The magnetization curve of a spin-(½, 1, ½, ½) Heisenberg strip with four sites, one triangle and one pentagon per cell

Each cell n ∈ ℤ has spins aₙ, bₙ, cₙ and dₙ of lengths ½, 1, ½ and ½ (ħ = 1), and

H = H₀ − h Sᶻ_total, with H₀ = Σₙ [aₙ·bₙ + bₙ·cₙ + aₙ·cₙ + bₙ·dₙ + dₙ·bₙ₊₁ + cₙ·aₙ₊₁].

Bound M, the ground state's Sᶻ per cell, for h ≥ 0.

Bounds on energies, M and h are rounded outwards (lower ones down, upper ones up). Widths come from the printed bounds.

Let e(h) be the ground-state energy per cell. At h = 1.8, the translates of

K = 0.88 a₁·b₁ + 0.12 a₂·b₂ + b₁·c₁ + a₁·c₁ + b₁·d₁ + d₁·b₂ + c₁·a₂ − 0.92 aᶻ₁ − 0.88 aᶻ₂ − 1.24 bᶻ₁ − 0.56 bᶻ₂ − 1.8 cᶻ₁ − 1.8 dᶻ₁

add up to H. The lowest sectors of K begin at −3.578 for total Sᶻ = 0 (36 states), −3.947 for 1 (30), −3.956 for 2 (17) and −3.390 for 3 (6). So e(1.8) ≥ −3.956.

Below, L ≤ e comes in the same way from clusters of up to nine spins, with the best added operator that cancels between translates. These are separate certificates, which are not printed, and L(1.8) = −3.648 improves on the bound from K. A matrix-product state with ⟨H₀⟩ ≤ ε and magnetization m (both rounded safely) gives e ≤ U = ε − hm, rounded up. Reversing all spins shows that M ≥ 0 for h > 0. A ground state at h is a trial state at h′, so (h′ − h)M ≤ U(h) − L(h′), and the best h′ on each side gives the last column. A cluster certificate proves M = 2.5 for h > 3.619.

h | ε | m | U | L | proved M
0 | −2.7531 | 0 | −2.7531 | −2.849 | within ±0.31
0.3 | −2.7238 | 0.1335 | −2.7638 | −2.869 | 0 to 0.48
0.6 | −2.6424 | 0.3298 | −2.8402 | −2.936 | 0 to 0.61
0.9 | −2.5193 | 0.5 | −2.9693 | −3.04901 | 0.16 to 0.72
1.2 | −2.5193 | 0.5 | −3.1193 | −3.204 | 0.30 to 0.89
1.5 | −2.1617 | 0.7646 | −3.3086 | −3.397 | 0.43 to 1.07
1.8 | −1.8815 | 0.9341 | −3.5628 | −3.648 | 0.59 to 1.26
2.1 | −1.4658 | 1.1461 | −3.8726 | −3.95 | 0.79 to 1.48
2.4 | −0.6716 | 1.5 | −4.2716 | −4.315 | 1.07 to 1.67
2.7 | −0.2276 | 1.6683 | −4.732 | −4.772 | 1.39 to 1.87
3 | 0.3247 | 1.8626 | −5.2631 | −5.292 | 1.63 to 2.07
3.3 | 0.9008 | 2.0453 | −5.8486 | −5.884 | 1.85 to 2.20
3.6 | 2.0866 | 2.3855 | −6.5012 | −6.5076 | 2.05 to 2.496
3.9 | 2.5 | 2.5 | −7.25 | −7.25 | 2.5

The trial states stay at m ≈ 1/2 (1/5 of saturation) from h = 0.9 to 1.2, but with U − L up to 0.0847 there, M is held only loosely. The trial state at h = 0.9 has, averaged over n, ⟨aᶻₙ⟩ = 0.276, ⟨bᶻₙ⟩ = −0.389, ⟨cᶻₙ⟩ = 0.276, ⟨dᶻₙ⟩ = 0.338, ⟨aₙ·bₙ⟩ = −0.828, ⟨bₙ·cₙ⟩ = −0.828, ⟨aₙ·cₙ⟩ = 0.228, ⟨bₙ·dₙ⟩ = −0.553, ⟨dₙ·bₙ₊₁⟩ = −0.553 and ⟨cₙ·aₙ₊₁⟩ = 0.014.

At h = 1.2, the rows 0.6 and 1.8 give (−2.936 + 3.1193)/0.6 ≤ M ≤ (−3.1193 + 3.648)/0.6. That interval depends on the cluster (a run of sites in the order a₁, b₁, c₁, d₁, a₂, …) as follows. The row a₁…b₂ beats the −3.956 of K on the same cluster, because K has only simple weights and no other added operator.

best of up to three clusters of each length, by the sum of both L | L(0.6) | L(1.8) | M(1.2) | width, as a part of saturation | time
a₁…b₂ | −3.124 | −3.933 | 0 to 1.36 | 54% | 0.2 s
b₁…d₂ | −3.073 | −3.748 | 0.07 to 1.05 | 39% | 0.6 s
b₁…a₃ | −2.992 | −3.666 | 0.21 to 0.92 | 28% | 2 s
first table (up to 9 spins) | −2.936 | −3.648 | 0.30 to 0.89 | 24% | 8 s

The rounded table can't prove an exactly flat plateau, but it limits how wide one can be. A state of magnetization M has ⟨H₀⟩ ≥ L + hM for every row of the first table. To be a ground state it must lie at or below every trial energy, which is possible only between the fields listed here for chosen values of M.

M | ⟨H₀⟩ ≥ | lowest h | highest h
1/2 | −2.59901 | (−2.59901 + 2.7238)/(0.5 − 0.1335) ≥ 0.34 | (−2.1617 + 2.59901)/(0.7646 − 0.5) ≤ 1.66
3/2 | −0.715 | (−0.715 + 1.4658)/(1.5 − 1.1461) ≥ 2.12 | (0.3247 + 0.715)/(1.8626 − 1.5) ≤ 2.87